Cutting a C₂₂H₁₆ hydrocarbon with four hexagons into fragments: lower bounds in the extended Hubbard model

The molecule is C₂₂H₁₆, with the SMILES C=CC=Cc1cccc2ccc3ccc4ccccc4c3c12. Its 22 carbons, numbered in that order, have one π orbital each, and the 25 bonds are 1–2–…–22, 5–22, 9–22, 12–21 and 15–20. The Hamiltonian is H = −t Σ hᵢⱼ + U Σ nᵢ↑nᵢ↓ + V Σ (nᵢ − 1)(nⱼ − 1), where hᵢⱼ = Σσ (c†ᵢσ cⱼσ + h.c.) hops along a bond. Here t = 1, U = 6 and V = 1 on the bonds, so energies are in units of t.

We bound E₀, the lowest energy of this finite lattice model with 22 π electrons, using interacting pieces of at most six atoms.

Bounds are rounded outwards (lower ones down, upper ones up). Gaps and percentages come from the printed numbers.

From above, the best determinant found, which breaks spin symmetry with |n↑ − n↓| up to 0.92, gives −9.407 and a matrix-product state of bond dimension 300 gives E₀ ≤ −11.737, with a hopping energy of −21.0. For a lower bound, put xᵢ = nᵢ − 1 and qᵢ = xᵢ²/2. Since Σxᵢ = 0, the on-site terms equal 6Σqᵢ. If H is cut into pieces, E₀ is at least the sum of their lowest eigenvalues, each taken over all electron numbers N and spins S (Anderson's bound).

Start with the bonds. Each term is shared equally among those of the 25 pieces that contain it. Like pieces share a row.

piece | how many | N, S | energy ≥
−h₁₂ + 6q₁ + 3q₂ + x₁x₂ | 1 | 2, 0 | −0.9076
−h₂₃ + 3(q₂ + q₃) + x₂x₃ | 9 | 2, 0 | −1.2361
−h₄₅ + 3q₄ + 2q₅ + x₄x₅ | 9 | 2, 0 | −1.3861
−h₅,₂₂ + 2(q₅ + q₂₂) + x₅x₂₂ | 6 | 2, 0 | −1.5616

So E₀ ≥ −0.9076 − 9×1.2361 − 9×1.3861 − 6×1.5616 = −33.8770. The pieces' ground states disagree: ⟨q₂⟩ is 0.085 in {1, 2} but 0.138 in {2, 3} (the trial state has 0.074). Moving a little of a term to the piece where it contributes the higher energy raises the sum.

The next table tunes the shares, then adds a free-electron piece that spans the whole graph (its minimum is −Σ|one-electron levels|), and then lets overlapping pieces trade terms Sᵢ·Sⱼ, xᵢxⱼ and longer hops that cancel in the sum. A piece that lies inside a larger one is dropped. A linking piece is a bond that those rings miss, with its neighbours if that makes at most six.

pieces | how many | atoms in each | equal | tuned | free piece | trades | gap/hopping energy | seconds
bonds | 25 | 2 | −33.88 | −33.55 | −24.95 | −24.95 | 63% | 1.8
stars (an atom and its neighbours) | 21 | 3–4 | −18.51 | −14.81 | −14.81 | −14.71 | 14% | 3.9
connected triples | 35 | 3 | −20.67 | −17.48 | −17.28 | −17.26 | 26% | 7.8
hexagons with linking pieces | 7 | 4–6 | −16.55 | −15.40 | −15.21 | −15.12 | 16% | 12
connected sets of four | 58 | 4 | −20.17 | −14.29 | −14.29 | −13.87 | 10% | 83
bonds with all their neighbours | 24 | 4–6 | −17.78 | −13.80 | −13.80 | −13.40 | 7.9% | 58

For the bonds with all their neighbours, the three steps remove 66%, 0% and 7% of the equal shares' gap. The stars end above the hexagons with linking pieces, although the latter have up to six atoms.

Here is a whole certificate on the hexagons with linking pieces, with the shares from the column “free piece” rounded. One piece is left with no terms. A piece's slack is its mean in the trial state less its bound.

piece | copies | N, S | energy ≥ | slack
−(h₁₂ + h₂₃) − 0.6h₃₄ + 6(q₁ + q₂) + 5.5q₃ − 0.5q₄ + x₁x₂ + x₂x₃ − 0.3x₃x₄ | 1 | 4, 0 | −1.453 | 0.045
−0.4h₃₄ − h₄₅ − 0.5h₅₆ − 0.8h₅,₂₂ + 0.5q₃ + 6.5q₄ + 6.2q₅ − 0.1q₆ + 1.8q₂₂ + 1.3x₃x₄ + x₄x₅ + 0.6x₅x₆ + 1.2x₅x₂₂ | 1 | 4, 0 or 6, 0 | −1.485 | 0.385
−0.5h₅₆ − (h₆₇ + h₇₈ + h₈₉) − 0.2h₉,₂₂ − 0.2q₅ + 6.1q₆ + 6(q₇ + q₈) + 2.8q₉ + 0.3q₂₂ + 0.4x₅x₆ − 0.2x₅x₂₂ + x₆x₇ + x₇x₈ + x₈x₉ + 0.5x₉x₂₂ | 1 | 4, 0 or 8, 0 | −2.127 | 0.352
−(h₉,₁₀ + h₁₀,₁₁) − 0.7h₉,₂₂ − 0.9h₁₁,₁₂ − 0.4h₁₂,₂₁ − 0.6h₂₁,₂₂ + 3.2q₉ + 6(q₁₀ + q₁₁) + 3q₁₂ + 2.8q₂₁ + 3.9q₂₂ + x₉x₁₀ + x₁₀x₁₁ + x₁₁x₁₂ + x₂₁x₂₂ + 0.5(x₉x₂₂ + x₁₂x₂₁) | 1 | 6, 0 | −2.711 | 0.829
−0.9h₁₂,₁₃ − 0.4h₁₂,₂₁ − (h₁₃,₁₄ + h₁₄,₁₅) − 0.5h₁₅,₂₀ − 0.6h₂₀,₂₁ + 3q₁₂ + 6(q₁₃ + q₁₄) + 3.1q₁₅ + 3.4q₂₀ + 3.2q₂₁ + x₁₂x₁₃ + x₁₃x₁₄ + x₁₄x₁₅ + x₂₀x₂₁ + 0.5x₁₂x₂₁ + 0.4x₁₅x₂₀ | 1 | 6, 0 | −2.609 | 0.901
−(h₁₅,₁₆ + h₁₆,₁₇ + h₁₇,₁₈ + h₁₈,₁₉) − 0.4h₁₅,₂₀ − 0.8h₁₉,₂₀ + 2.9q₁₅ + 6(q₁₆ + q₁₇ + q₁₈ + q₁₉) + 2.6q₂₀ + x₁₅x₁₆ + x₁₆x₁₇ + x₁₇x₁₈ + x₁₈x₁₉ + x₁₉x₂₀ + 0.6x₁₅x₂₀ | 1 | 6, 0 | −2.916 | 0.409
−0.2(h₅,₂₂ + h₁₂,₂₁ + h₁₉,₂₀) − 0.1(h₉,₂₂ + h₁₁,₁₂ + h₁₂,₁₃ + h₁₅,₂₀) − 0.4(h₂₀,₂₁ + h₂₁,₂₂) | 1 | free | −2.027 | 0.669

So E₀ ≥ −1.453 − 1.485 − 2.127 − 2.711 − 2.609 − 2.916 − 2.027 = −15.328. The slacks add up to 3.590, which is this certificate's gap up to rounding, and 25% of that lies in the piece on {12, 13, 14, 15, 20, 21}. The best entry in the table of all the cuts gives −13.40 ≤ E₀ ≤ −11.737.